Ground state of a quantum graph with two independent loops and three Dirichlet ends

The wires are AB, AC, AG, CE, CF, EG, EK, FI, GJ, IK, KL, BO, GO, IO of length 1; BD, FH of length 2. On each, the Hamiltonian is −d²/dx². At an end marked O, ψ = 0. At the vertices A to L, ψ is continuous and its outgoing slopes add up to zero. Bound the lowest level λ₁.

Bounds are rounded outwards (lower ones down, upper ones up), and the tabulated energies are rounded up. Gaps come from the printed bounds.

The total length is 18, and cutting BD, FH, GJ or KL would isolate a part from O, so rearrangement onto an interval with one free end gives λ₁ ≥ π²/1296 ≥ 0.00761.

The torsion function w solves −w″ = 1. Its vertex values, named after the vertices, obey Σ(own − neighbour's)/ℓ = Σℓ/2, summed over a vertex's wires, of lengths ℓ:

6A − 2B − 2C − 2G = 3
−2A + 5B − D = 4
−2A + 6C − 2E − 2F = 3
−B + D = 2
−2C + 6E − 2G − 2K = 3
−2C + 5F − H − 2I = 4
−A − E + 4G − J = 2
−F + H = 2
−2F + 6I − 2K = 3
−2G + 2J = 1
−2E − 2I + 6K − 2L = 3
−2K + 2L = 1

So (A, B, C, D, E, F, G, H, I, J, K, L) = (1522, 1100, 1849, 1552, 1747, 1939, 1278, 2391, 1351, 1391, 1775, 1888)/226.

wire | ℓ | w, with x from the first end | maximum | ∫w | ∫w²
AB | 1 | 761/113 − 309x/226 − x²/2 | 6.735 at A | 5.884 | 34.916
AC | 1 | 761/113 + 220x/113 − x²/2 | 8.181 at C | 7.541 | 57.047
AG | 1 | 761/113 − 131x/226 − x²/2 | 6.735 at A | 6.278 | 39.512
BD | 2 | 550/113 + 2x − x²/2 | 6.867 at D | 12.401 | 77.606
CE | 1 | 1849/226 + 11x/226 − x²/2 | 8.183 at x = 11/226 | 8.039 | 64.645
CF | 1 | 1849/226 + 203x/226 − x²/2 | 8.585 at x = 203/226 | 8.464 | 71.652
EG | 1 | 1747/226 − 178x/113 − x²/2 | 7.730 at E | 6.776 | 46.272
EK | 1 | 1747/226 + 141x/226 − x²/2 | 7.925 at x = 141/226 | 7.875 | 62.024
FH | 2 | 1939/226 + 2x − x²/2 | 10.5796 at H | 19.826 | 197.245
FI | 1 | 1939/226 − 475x/226 − x²/2 | 8.580 at F | 7.362 | 54.766
GJ | 1 | 639/113 + x − x²/2 | 6.155 at J | 5.988 | 35.881
IK | 1 | 1351/226 + 537x/226 − x²/2 | 7.854 at K | 6.999 | 49.284
KL | 1 | 1775/226 + x − x²/2 | 8.354 at L | 8.187 | 67.054
BO | 1 | 550/113 − 987x/226 − x²/2 | 4.867 at B | 2.517 | 8.311
GO | 1 | 639/113 − 1165x/226 − x²/2 | 5.655 at G | 2.911 | 11.139
IO | 1 | 1351/226 − 619x/113 − x²/2 | 5.978 at I | 3.072 | 12.418

For a positive function, the least value of −w″/w is a lower bound (Barta), so λ₁ ≥ 1/max w ≥ 0.09452. As a trial state, w gives λ₁ ≤ ∫w/∫w² ≈ 120.12/889.77, at most 0.1351.

Grounding one more vertex (ψ = 0 there) gives a lowest level of at most λ₂. The new torsion function peaks at 7.291 for A, 241/26 for B, 4.809 for C, 192/19 for D, 6.384 for E, 5.402 for F, 7.938 for G, 6.626 for H, 5.952 for I, 9.494 for J, 6.895 for K and 8.549 for L. With C grounded it has A = 445/207, B = 533/207, D = 947/207, E = 512/207, F = 1163/414, G = 983/414, H = 1991/414, I = 542/207, J = 595/207, K = 734/207, L = 1675/414 and peaks at H, so Barta gives λ₂ ≥ 0.207.

With more digits, the energy of w is 120.122/889.772 ≈ 0.135003, and its variance is 18/889.772 − 0.135003² ≈ 0.002004. Temple's bound is 0.135003 − 0.002004/(0.207 − 0.135003), so λ₁ ≥ 0.1071, above Barta's 0.09452. Each further step solves −v″ = w and replaces w by v. The table gives its energy and variance, and Temple's bound both with λ₂ ≥ 0.207 and with λ₂ ≥ 0.326, which an exact count of levels proves.

step | upper | variance | lower, with 0.207 | with 0.326 | smaller gap/upper | time so far
1 | 0.13501 | 0.002004 | 0.1071 | 0.1245 | 7.8% | <1 ms
2 | 0.13279 | 7.2×10⁻⁵ | 0.13181 | 0.13241 | 0.29% | 3 ms
3 | 0.132502 | 1.07×10⁻⁵ | 0.132358 | 0.132446 | 0.042% | 6 ms
4 | 0.1324572 | 1.69×10⁻⁶ | 0.1324345 | 0.1324484 | 0.0066% | 9 ms